Gap of a frustration-free condensate with 4 modes

N bosons with annihilators a, b, c, d have the Hamiltonian H/N, where H = 2B₁†B₁ + 2B₂†B₂ + B₃†B₃ + B₄†B₄ + B₅†B₅ + 3B₆†B₆ + B₇†B₇ and
B₁ = a² − 2ad
B₂ = a² − 4cd
B₃ = ab − ad
B₄ = ab − 2bd
B₅ = ac − 2bd
B₆ = ac − 2c²
B₇ = b² − bc
Bound the least nonzero level Δ as N → ∞.

All bounds are rounded outwards (lower ones down, upper ones up). The percentage width comes from the printed bounds.

H is a sum of positive terms hᵢⱼ, one for each pair of particles. On monomials in the creation operators it acts by differentiation, and is an integer matrix. Two particles: H = [[8,0,0,−4,0,0,−8], [0,2,0,−1,−2,0,0], [0,0,4,0,−2,−12,0], [−8,−1,0,9,0,0,0], [0,−2,−2,0,8,0,0], [0,0,−6,0,0,24,0], [−16,0,0,0,0,0,32]] on a²,ab,ac,ad,bd,c²,cd; H = [[2,−1], [−2,1]] on b²,bc; and H = 0 on any other pair. So a pair term has norm at most 36.656.

Upper bounds. A condensate φ on which every B vanishes has zero energy. Move one boson to an eigenvector of the weighted sum of ∇B∇Bᵀ/|φ|². That state is an eigenstate of H/N up to an error of order 1/√N, so each nonzero eigenvalue x is at least Δ. For example, by amplitudes a:b:c:d,
0:0:0:1 has [[9,0,0,0], [0,8,0,0], [0,0,32,0], [0,0,0,0]], x(x − 8)(x − 9)(x − 32) = 0, so Δ ≤ 8.
2:1:1:1 has [[45,−2,−36,−52], [−2,9,−5,0], [−36,−5,49,28], [−52,0,28,76]]/7, x(49x³ − 1253x² + 6066x − 6140) = 0, so Δ ≤ 1.390.

Lower bounds. H² sums products of pair terms that coincide (≥ 0), share one particle (T) or are disjoint (R ≥ 0). If T + tR ≥ κH for n particles and some fixed t, averaging over the n-subsets of N particles gives T + tR(n − 3)/(N − 3) ≥ κH(N − 2)/(n − 2). For large N the left side is at most H², so Δ ≥ κ/(n − 2).

Lower bounds on Δ as n grows. Knabe's version uses only the n-particle gap ε and the pair term's norm, and the other columns are κ/(n − 2):
n | largest matrix | gap ε of H ≥ | Knabe (ε − 36.656)/(n − 2) | t = 0 | t = 1 | t = 100 | seconds
3 | 19 | 1.12 | none | fails (≈ −13) | fails (≈ −13) | fails (≈ −13) | 0.02
4 | 34 | 2.865 | none | fails (≈ −6.7) | fails (≈ −5.0) | 0.695 | 0.03
5 | 55 | 4.591 | none | fails (≈ −3.9) | fails (≈ −2.3) | 1.293 | 0.03
7 | 119 | 7.587 | none | fails (≈ −1.8) | fails (≈ −0.30) | 1.361 | 0.06
10 | 285 | 11.83 | none | fails (≈ −0.66) | 0.578 | 1.374 | 0.4

So 1.374 ≤ Δ ≤ 1.390, a width of 1.2% of the upper bound. A worst state (uncertified) at n = 10, t = 100 has mean composition 52:21:13:14%, against 57.1:14.3:14.3:14.3% for the best condensate above.